Ising model on the hyperkagome lattice, with J₁, J₂, J₂′, W and h

The infinite hyperkagome lattice has sites (1,−1,−1), (2,0,−1), (−1,1,−1), (1,0,0), (0,1,0), (−1,2,0), (−1,−1,1), (0,0,1), (2,2,1), (0,−1,2), (2,1,2), (1,2,2), repeated with periods (4,0,0), (0,4,0) and (0,0,4), with metric R² = x² + y² + z². Each site has a spin σ = ±1, and H = Σ J σᵢσⱼ + Σ W σᵢσⱼσₖ − Σ h σᵢ, counting each pair once, with couplings labelled by symmetry class. W acts on every image of the equilateral triangle (1,0,0), (0,1,0), (0,0,1) (2/3 per site).

class | R² | example | pairs per site
1 | 2 | (1,0,0) to (0,1,0) | 2
2 | 6 | (2,0,−1) to (0,1,0) | 2
2′ | 6 | (1,0,0) to (−1,−1,1) | 1

Bound the ground-state energy per site, E₀, for (J₁, J₂, J₂′, W, h) = (6, −1, −1, −2, 2), (3, 3, 2, −1, 13) and (3, 2, −2, −1, 1).

With spatial averages M = ⟨σ⟩, C = ⟨σᵢσⱼ⟩ and T = ⟨σᵢσⱼσₖ⟩, the energy per site is E = 2J₁C₁ + 2J₂C₂ + J₂′C₂′ + (2/3)WT − hM. An inequality that holds in every state of a small cluster can be averaged over all the cluster's symmetry images. That makes it a linear constraint on these moments in any configuration, periodic or not. Below, a, b, c, … are the values on a cluster's sites, in order, and brackets give the classes of their pairs. Each step adds a constraint that the last optimum violates, and minimizes E again. The steps were picked from a wider search, with the final certificate known.

For (6, −1, −1, −2, 2), E = −2M + 12C₁ − 2C₂ − C₂′ − (4/3)T. Term by term, E ≥ −55/3 at the moments (M, C₁, C₂, C₂′, T) = (1, −1, 1, 1, 1).
On the pair a (1,0,0), b (0,1,0) [in class 1], L₁ = ⟨(1−a)(1−b)⟩ = 1 − 2M + C₁ ≥ 0. It was −2 at the last optimum; now linear programming gives E ≥ −49/3 at (0, −1, 1, 1, 1).
On the equilateral triangle a (1,0,0), b (0,1,0), c (0,0,1) [all pairs in class 1], ⟨(a+b+c)²⟩ = 3 + 6C₁ ≥ 1, as the sum is odd, so L₂ = 1 + 3C₁ ≥ 0. It was −2; now E ≥ −9 at (1/3, −1/3, 1, 1, 1).
On (1,0,0), (0,1,0), (−1,−1,1) [ab in class 1; bc in 2; ac in 2′], (a+b−c)² ≥ 1 gives L₃ = 1 + C₁ − C₂ − C₂′ ≥ 0. It was −4/3; now E ≥ −23/3 at (1/3, −1/3, 1, −1/3, 1).
On (1,0,0), (0,1,0), (0,0,1) [all pairs in class 1; abc in T], L₄ = ⟨(1−a)(1−b)(1−c)⟩ = 1 − 3M + 3C₁ − T ≥ 0. It was −2; now E ≥ −19/3 at (−1/3, −1/3, 1, −1/3, 1).
The certificate is E + 19/3 = 3L₂ + L₃ + (2/3)L₄ + (1 − C₂) + (2/3)(1 − T), in which no term is negative. From above, a search of periodic cells suggests σ = +1 only where x + 2y ≡ 0, 3 mod 4 (12-site cell). Per cell 16 of 24, 0 of 24 and 8 of 12 pairs are antiparallel, which matches the optimum, so E₀ = −19/3.
Relative to the ordering energy (a uniformly random configuration’s energy minus this one’s), 19/3, the gap went 189%, 158%, 42%, 21%, 0, and dropping one constraint reopens it to 95% (L₂), 21% (L₃) or 21% (L₄). For general couplings the multipliers are (2J₁ + J₂′ − h)/3 on L₂, −J₂′ on L₃, h/3 on L₄, J₂′ − 2J₂ on (1 − C₂) and (−2W − h)/3 on (1 − T). Varying h alone, the proof holds for 0 ≤ h ≤ 4. Above 4 the structure is beaten by σ = −1 only where 2x + y ≡ 2, 3 mod 4 (12-site cell), with moments (1/3, −1/3, 1, −1/3, −1).

For (3, 3, 2, −1, 13), E = −13M + 6C₁ + 6C₂ + 2C₂′ − (2/3)T. With L₁ to L₄, E ≥ −47/3 at (1, 1, −1, −1, 1).
On (2,0,−1), (0,1,0) [in class 2], L₅ = ⟨(1−a)(1−b)⟩ = 1 − 2M + C₂ ≥ 0. It was −2; now E ≥ −10 at (0, −1/3, −1, −1, 0).
On the sites of L₃, (a+b+c)² ≥ 1 gives L₆ = 1 + C₁ + C₂ + C₂′ ≥ 0. It was −4/3; now E ≥ −25/3 at (1/3, −1/3, −1/3, −1/3, −1).
On the tetrahedron a (1,0,0), b (0,1,0), c (−1,−1,1), d (0,0,1) [ab, ad, bd, cd in 1; bc in 2; ac in 2′], ⟨(a+b+c+d−1)²⟩ = 5 − 8M + 8C₁ + 2C₂ + 2C₂′ ≥ 1, so L₇ = 2 − 4M + 4C₁ + C₂ + C₂′ ≥ 0. It was −4/3; now E ≥ −112/15 at (2/5, 1/5, −1/5, −1, 2/5).
On (1,0,0), (−1,−1,1) [in class 2′], L₈ = ⟨(1−a)(1−b)⟩ = 1 − 2M + C₂′ ≥ 0. It was −4/5; now E ≥ −89/12 at (1/4, 0, −1/2, −1/2, 1/4).
The certificate is E + 89/12 = (2/3)L₄ + (65/16)L₅ + (5/4)L₆ + (11/16)L₇ + (1/16)L₈. Take σ = −1 only at (1,0,0), (0,1,0), (−1,2,0), (3,2,0), (2,2,1), (1,−2,2), (1,2,2), (1,−1,3), (1,0,4), with periods (4,4,0), (4,0,4), (0,4,4) (24-site cell). Per cell 24 of 48, 36 of 48 and 18 of 24 pairs are antiparallel, which matches the optimum, so E₀ = −89/12.
Relative to the ordering energy, 89/12, the gap went 111%, 35%, 12%, 0.67%, 0, and dropping one constraint reopens it to 7.9% (L₄), 62% (L₅), 17% (L₆), 12% (L₇) or 0.67% (L₈). For general couplings the multipliers are −2W/3 on L₄, (20J₂ + 3h − 8J₁ − 6J₂′ − 2W)/16 on L₅, (4J₂ + 2J₂′ − 2W − h)/4 on L₆, (8J₁ − 4J₂ − 2J₂′ + 10W + h)/16 on L₇ and (10J₂′ + 3h − 8J₁ − 12J₂ − 2W)/16 on L₈. Varying W alone, the proof holds for −21/10 ≤ W ≤ −1/2.

For (3, 2, −2, −1, 1), E = −M + 6C₁ + 4C₂ − 2C₂′ − (2/3)T. With L₁ to L₈, E ≥ −25/3 at (−1/3, −1/3, −1, 1, 1).
On (2,0,−1), (1,0,0), (0,1,0) [ab, bc in 1; ac in 2], (a+b+c)² ≥ 1 gives L₉ = 1 + 2C₁ + C₂ ≥ 0. It was −2/3; now E ≥ −20/3 at (0, 0, −1, 1, 1).
On the sites of L₃, (b+c−a)² ≥ 1 gives L₁₀ = 1 − C₁ + C₂ − C₂′ ≥ 0. It was −1; now E ≥ −17/3 at (−1/3, −1/3, −1/3, 1, 1).
On a (2,1,−2), b (1,−1,−1), c (2,0,−1), d (3,1,−1), e (1,0,0), f (0,1,0), g (4,1,0), k (3,2,0), l (0,0,1), m (2,2,1), o (3,3,1), p (2,1,2), r (1,2,2), add these lines, whose means follow the arrows:
  2(e + m) + c + k + l + r → 8M
  3(ce + km) + bc + el + ko + mr − (ac + gk) → 8C₁
  2(cf + de + dm + kp) + ak + bl + cg + or → 12C₂
  −(bf + op) − 2(ae + gm) − 6ck → −12C₂′
  4em − 2(fr + lp) → 0, in a further class 2‴, with R² = 6
  −(bce + efl + kmo + mpr) − 2(acd + dgk) → −8T
Over 2¹³ states the least sum is −24, so L₁₁ = 6 + 2M + 2C₁ + 3C₂ − 3C₂′ − 2T ≥ 0. It was −4/3; now E ≥ −11/2 at (−1/6, −1/3, −1/3, 1, 1/2).
The certificate is E + 11/2 = (5/12)L₄ + (65/24)L₉ + (11/12)L₁₀ + (1/8)L₁₁ + (17/24)(1 − C₂′). Take σ = −1 only where 2x + z ≡ 2, 3 mod 4 (12-site cell). Per cell 16 of 24, 16 of 24 and 0 of 12 pairs are antiparallel, and the moments are (0, −1/3, −1/3, 1, 0), so −11/2 ≤ E₀ ≤ −16/3. The gap, (1/8)·(4/3) = 1/6, comes from L₁₁ = 4/3. The search did not close it.
Relative to the ordering energy, 16/3, the gap went 56%, 25%, 6.3%, 3.1%, and dropping one constraint widens it to 19% (L₄), 28% (L₉), 15% (L₁₀) or 6.3% (L₁₁).

The searches whose results were kept took 0.8 s.